The 3sσ level of OH⁸⁺ at R = 4 bohr

An electron in ℝ³ has H = −½Δ − 8/r_A − 1/r_B in atomic units, with A and B fixed 4 apart. In ξ = (r_A+r_B)/4 and η = (r_B−r_A)/4, 3sσ has axial angular momentum m = 0, 2 nodes in ξ and no node in η. We enclose the 3sσ eigenvalue E.

Bounds are rounded outwards (lower ones down, upper ones up). Gaps and percentages come from the printed numbers, unless stated otherwise.

At R = 0 the level is the 3s state of charge 9, at −9/2. At large R, 3sσ becomes A's n = 3 parabolic state with n₁ = 2, n₂ = 0, at −32/9. The multipole series −32/9 − 1/R + 9/(8R²) − 9/(8R³) estimates −3.7528, without proof.

With E = −(1/8)p², 2r_Ar_B(H−E) splits into
X = −∂(ξ²−1)∂ + p²(ξ²−1) − 36ξ on ξ > 1 and Y = −∂(1−η²)∂ + p²(1−η²) − 28η on |η| < 1.
Let α be X's third eigenvalue, and β Y's lowest. Both grow with p, and they cancel at the p of 3sσ. So any p and λ with α ≥ λ ≥ −β prove E ≥ −(1/8)p², and the reverse inequalities prove the reverse.

For a lower bound take p = 5.5 and λ = 15.7, and put ν = 36/2p = 36/11 and x = 11(ξ−1). Expand in Laguerre functions, f = e^(−x/2) Σ cₖLₖ(x). X is the diagonal 22(k+1/2) − ν(ν−1) − 36, plus D†D with D = x d/dx + x/2 − 25/11. D†D is a sum of squares that link neighbouring k. Dropping the squares that reach k ≥ 4 can only lower X − 15.7. It leaves a diagonal tail ≥ 39.8 and this form, exact in the proof and rounded here:
−48.14c₀² − 26.14c₁² − 4.138c₂² + 17.86c₃² + (2.273c₀ + c₁)² + (1.273c₁ + 2c₂)² + (0.2727c₂ + 3c₃)².
Gaussian elimination, here and below on the exact form, gives the pivots −43.0 (c₀), −23.4 (c₁), 0.213 (c₂), 23.7 (c₃). Each negative one counts an eigenvalue under λ, and with 2 negative pivots, α ≥ 15.7.

On series Σ (2l+1)uₗPₗ(η) of Legendre polynomials, Y + 15.7 has the form Σ [(2l+1)(l²+l−12.3)uₗ² + 28(l+1)(uₗ−uₗ₊₁)² + 30.25(l+1)(l+2)(uₗ−uₗ₊₂)²/(2l+3)]. Dropping the squares that reach l ≥ 8 leaves a tail ≥ 59.7 and this symmetric 8×8 band matrix:
l | diagonal | to l+1 | to l+2 | pivot
0 | 35.87 | −28 | −20.17 | 35.9
1 | 89.4 | −56 | −36.3 | 67.5
2 | 180.5 | −84 | −51.86 | 93.0
3 | 297.4 | −112 | −67.22 | 116
4 | 455.7 | −140 | −82.5 | 147
5 | 667.7 | −168 | −97.73 | 224
6 | 832.6 | −196 | – | 371
7 | 949.2 | – | – | 614
With no negative pivot, β ≥ −15.7 and E ≥ −(1/8)(5.5)² ≥ −3.782.

For an upper bound keep every square, but set the coefficients with k ≥ 4 or l ≥ 8 to zero, which can only raise α and β. At p = 5.45, λ = 15.5 and ν = 360/109, X − 15.5 gives
−48.21c₀² − 26.41c₁² − 4.605c₂² + 17.19c₃² + (2.303c₀ + c₁)² + (1.303c₁ + 2c₂)² + (0.3028c₂ + 3c₃)² + (−0.6972c₃)²,
with pivots −42.9 (c₀), −23.6 (c₁), −0.226 (c₂), 30.3 (c₃), so α < 15.5. Y + 15.5 gives Σ [(2l+1)(l²+l−12.5)uₗ² + 28(l+1)(uₗ−uₗ₊₁)² + 29.7025(l+1)(l+2)(uₗ−uₗ₊₂)²/(2l+3)], which is about −73 at (u₀, u₁, u₂, u₃, u₄, u₅, u₆, u₇) = (20, 17, 12, 7, 4, 2, 1, 0). So β < −15.5 and E < −3.712.

Keeping N Laguerre and L Legendre terms, and tuning p, gives these bounds on E. The spreads are the distances between the two bounds on α, and on β, at the true p.
N | L | α spread | β spread | lower | upper | gap/(−E) | time
0 | 0 | – | – | −5.84 | none | – | 5 ms
4 | 2 | 0.0005 | 27 | −5.06 | −2.65 | 64% | 8 ms
4 | 4 | 0.0005 | 8 | −4.38 | −3.54 | 22% | 8 ms
4 | 6 | 0.0005 | 1 | −3.84 | −3.73 | 2.9% | 6 ms
4 | 8 | 0.0005 | 0.04 | −3.7531 | −3.7494 | 0.099% | 8 ms
4 | 10 | 0.0005 | 0.0005 | −3.750000 | −3.749900 | 0.0027% | 7 ms
5 | 12 | 7×10⁻⁶ | 4×10⁻⁶ | −3.7499190 | −3.7499179 | 2.9×10⁻⁵% | 9 ms
6 | 14 | 2×10⁻⁷ | 1×10⁻⁸ | −3.749918136 | −3.749918118 | 4.8×10⁻⁷% | 7 ms
The first row, with no squares, solves 10p + 18/p − 324/p² = 64. With long cuts but one whole group of squares omitted, the bound is −4.37 without p²(1−η²) (17% too low), −4.17 without D†D (11% too low) and −3.99 without 28(1−η) (6.4% too low). The estimate −3.7528 was 0.077% too low.

Uncertified, the eigenfunctions of X and Y for 3sσ have ⟨ξ⟩ = 1.432, ⟨ξ²⟩ = 2.168, ⟨η⟩ = 0.920 and ⟨η²⟩ = 0.853. So ⟨1/r_A⟩ = (1/2)(1.432 + 0.920)/(2.168 − 0.853) = 0.894, ⟨1/r_B⟩ = (1/2)(1.432 − 0.920)/(2.168 − 0.853) = 0.195. Their unrounded values give ⟨−½Δ⟩ = 3.60 and, by the virial theorem, dE/dR = 0.038.

Going through the united atom's n = 3 shell, cuts that reach a gap of 0.01% before rounding give:
level | ξ, η nodes | p | N | L | E
3sσ | 2, 0 | 5.5 | 4 | 10 | [−3.7500, −3.7499]
3pσ | 1, 1 | 5.5 | 3 | 12 | [−3.7981, −3.7978]
3pπ | 1, 0 | 5.5 | 3 | 10 | [−3.7707, −3.7705]
3dσ | 0, 2 | 5.6 | 3 | 13 | [−3.9021, −3.9020]
3dπ | 0, 1 | 5.5 | 3 | 11 | [−3.8369, −3.8366]
3dδ | 0, 0 | 5.5 | 2 | 10 | [−3.7977, −3.7975]
This proves 3dσ < 3dπ < 3pσ < 3dδ < 3pπ < 3sσ.